Sharing out the kinetic energy in HeH₄⁵⁺ as a piece of the triangular lattice

Nuclei 1–5, of charges 1, 1, 2, 1, 1, are fixed in the xy plane at (0,0), (2,0), (3,1), (5,1) and (7,1), with x in units of 0.25 and y in units of 0.25√3. An electron in ℝ³, at distances r₁, …, r₅ from them, has H = −½Δ − 1/r₁ − 1/r₂ − 2/r₃ − 1/r₄ − 1/r₅ in atomic units. How well do fragments of fewer than 5 nuclei bound its ground energy E from below?

Bounds are rounded outwards (lower ones down, upper ones up). Gaps, and the percentages of them closed, come from the printed bounds.

The point group is Cs, and no two sites are equivalent. The distances are
site | to 1 | to 2 | to 3 | to 4 | to 5
1 | 0 | 0.5 | 0.866 | 1.32 | 1.80
2 | 0.5 | 0 | 0.5 | 0.866 | 1.32
3 | 0.866 | 0.5 | 0 | 0.5 | 1
4 | 1.32 | 0.866 | 0.5 | 0 | 0.5
5 | 1.80 | 1.32 | 1 | 0.5 | 0

If H is an average of Hamiltonians with charges on fewer sites, E is at least the average of their ground energies, since H's ground state is a trial state for each of these fragments. Single atoms do best with charge 6 each and the weights 1/6, 1/6, 1/3, 1/6 and 1/6, which gives E ≥ −18. For more sites, a search with linear programs picks weights, and charges in steps of 0.5. Beyond pairs it skips some sets of sites, favouring the most spread out. Pairs are certified in spheroidal coordinates, larger fragments by Birman–Schwinger.

With nearest-neighbour pairs:
−½Δ − 4/r₁ − 2/r₂ (sites 0.5 apart) ≥ −12.134, weight 1/4
−½Δ − 2/r₂ − 4/r₃ (sites 0.5 apart) ≥ −12.134, weight 1/4
−½Δ − 4/r₃ − 2/r₄ (sites 0.5 apart) ≥ −12.134, weight 1/4
−½Δ − 2/r₄ − 4/r₅ (sites 0.5 apart) ≥ −12.134, weight 1/4
The charges add up: (1/4)(4) = 1 on {1}; (1/4)(2) + (1/4)(2) = 1 on {2}; (1/4)(4) + (1/4)(4) = 2 on {3}; (1/4)(2) + (1/4)(2) = 1 on {4}; (1/4)(4) = 1 on {5}. So E ≥ −(1/4)(12.134) − (1/4)(12.134) − (1/4)(12.134) − (1/4)(12.134) ≥ −12.134.

With all pairs:
−½Δ − 2.5/r₁ − 3/r₃ (sites 0.866 apart) ≥ −7.802, weight 30/89
−½Δ − 3.5/r₁ − 3.5/r₄ (sites 1.32 apart) ≥ −9.154, weight 4/89
−½Δ − 3/r₂ − 3/r₄ (sites 0.866 apart) ≥ −8.783, weight 25/89
−½Δ − 3.5/r₂ − 3.5/r₅ (sites 1.32 apart) ≥ −9.154, weight 4/89
−½Δ − 3/r₃ − 2.5/r₅ (sites 1 apart) ≥ −7.324, weight 6/89
−½Δ − 3.5/r₃ − 3/r₅ ≥ −9.461, weight 20/89
The charges add up: (30/89)(2.5) + (4/89)(3.5) = 1 on {1}; (25/89)(3) + (4/89)(3.5) = 1 on {2}; (30/89)(3) + (6/89)(3) + (20/89)(3.5) = 2 on {3}; (4/89)(3.5) + (25/89)(3) = 1 on {4}; (4/89)(3.5) + (6/89)(2.5) + (20/89)(3) = 1 on {5}. So E ≥ −(30/89)(7.802) − (4/89)(9.154) − (25/89)(8.783) − (4/89)(9.154) − (6/89)(7.324) − (20/89)(9.461) ≥ −8.540.

With triples:
−½Δ − 2/r₁ − 2/r₃ − 2/r₄ (sites 0.866, 1.32, 0.5 apart) ≥ −7.827, weight 1/2
−½Δ − 2/r₂ − 2/r₃ − 2/r₅ (sites 0.5, 1.32, 1 apart) ≥ −7.667, weight 1/2
The charges add up: (1/2)(2) = 1 on {1}; (1/2)(2) = 1 on {2}; (1/2)(2) + (1/2)(2) = 2 on {3}; (1/2)(2) = 1 on {4}; (1/2)(2) = 1 on {5}. So E ≥ −(1/2)(7.827) − (1/2)(7.667) ≥ −7.747.

With quadruples:
−½Δ − 1/r₁ − 1/r₂ − 2/r₃ − 2/r₅ (sites 0.5, 0.866, 1.80, 0.5, 1.32, 1 apart) ≥ −6.894, weight 1/10
−½Δ − 1.5/r₁ − 1/r₂ − 2.5/r₃ − 2.5/r₅ ≥ −9.313, weight 1/10
−½Δ − 2.5/r₁ − 2/r₃ − 1.5/r₄ − 1/r₅ (sites 0.866, 1.32, 1.80, 0.5, 1, 0.5 apart) ≥ −8.573, weight 3/10
−½Δ − 1.5/r₂ − 2/r₃ − 1/r₄ − 0.5/r₅ (sites 0.5, 0.866, 1.32, 0.5, 1, 0.5 apart) ≥ −6.791, weight 2/5
−½Δ − 2/r₂ − 1.5/r₃ − 1.5/r₄ − 0.5/r₅ ≥ −7.489, weight 1/10
The charges add up: (1/10)(1) + (1/10)(1.5) + (3/10)(2.5) = 1 on {1}; (1/10)(1) + (1/10)(1) + (2/5)(1.5) + (1/10)(2) = 1 on {2}; (1/10)(2) + (1/10)(2.5) + (3/10)(2) + (2/5)(2) + (1/10)(1.5) = 2 on {3}; (3/10)(1.5) + (2/5)(1) + (1/10)(1.5) = 1 on {4}; (1/10)(2) + (1/10)(2.5) + (3/10)(1) + (2/5)(0.5) + (1/10)(0.5) = 1 on {5}. So E ≥ −(1/10)(6.894) − (1/10)(9.313) − (3/10)(8.573) − (2/5)(6.791) − (1/10)(7.489) ≥ −7.658.

All 5 nuclei together, with 10 Sturmian shells each, give −7.558 ≤ E ≤ −7.547 in 1.5 s. Gaps are measured from −7.547.
fragments | site sets tried | lower | gap/(−E) | previous gap closed | added time
atoms | 5 | −18 | 139% | – | –
nearest-neighbour pairs | 4 | −12.134 | 61% | 56% | 0.3 s
all pairs | 10 | −8.540 | 13% | 78% | 0.4 s
triples | 6 | −7.747 | 2.7% | 80% | 10 s
quadruples | 4 | −7.658 | 1.5% | 45% | 29 s

By weight, the chosen pairs are 0.946 apart, against 0.917 over all 10 pairs. Searching again without one pair takes −8.540 to −8.910 for {3,5}, −8.744 for {1,3}, −8.744 for {2,4}, −8.580 for {1,4} and −8.580 for {2,5}. The pair bound lets each fragment choose its own state, with these uncertified moments:
state | ⟨−½Δ⟩ | ⟨1/r⟩ at 1 | ⟨1/r⟩ at 2 | ⟨1/r⟩ at 3 | ⟨1/r⟩ at 4 | ⟨1/r⟩ at 5
{1,3}, charges 2.5, 3 | 4.36 | 1.74 | – | 2.60 | – | –
{1,4}, charges 3.5, 3.5 | 5.36 | 2.07 | – | – | 2.07 | –
{2,4}, charges 3, 3 | 4.60 | – | 2.23 | – | 2.23 | –
{2,5}, charges 3.5, 3.5 | 5.36 | – | 2.07 | – | – | 2.07
{3,5}, charges 3, 2.5 | 4.14 | – | – | 2.58 | – | 1.49
{3,5}, charges 3.5, 3 | 5.47 | – | – | 2.98 | – | 1.49
all 5 | 3.5 | 1.21 | 1.89 | 2.50 | 1.84 | 1.08
On average they pay 4.75 of kinetic energy for 13.3 of attraction, where the real state pays 3.5 for 11.0.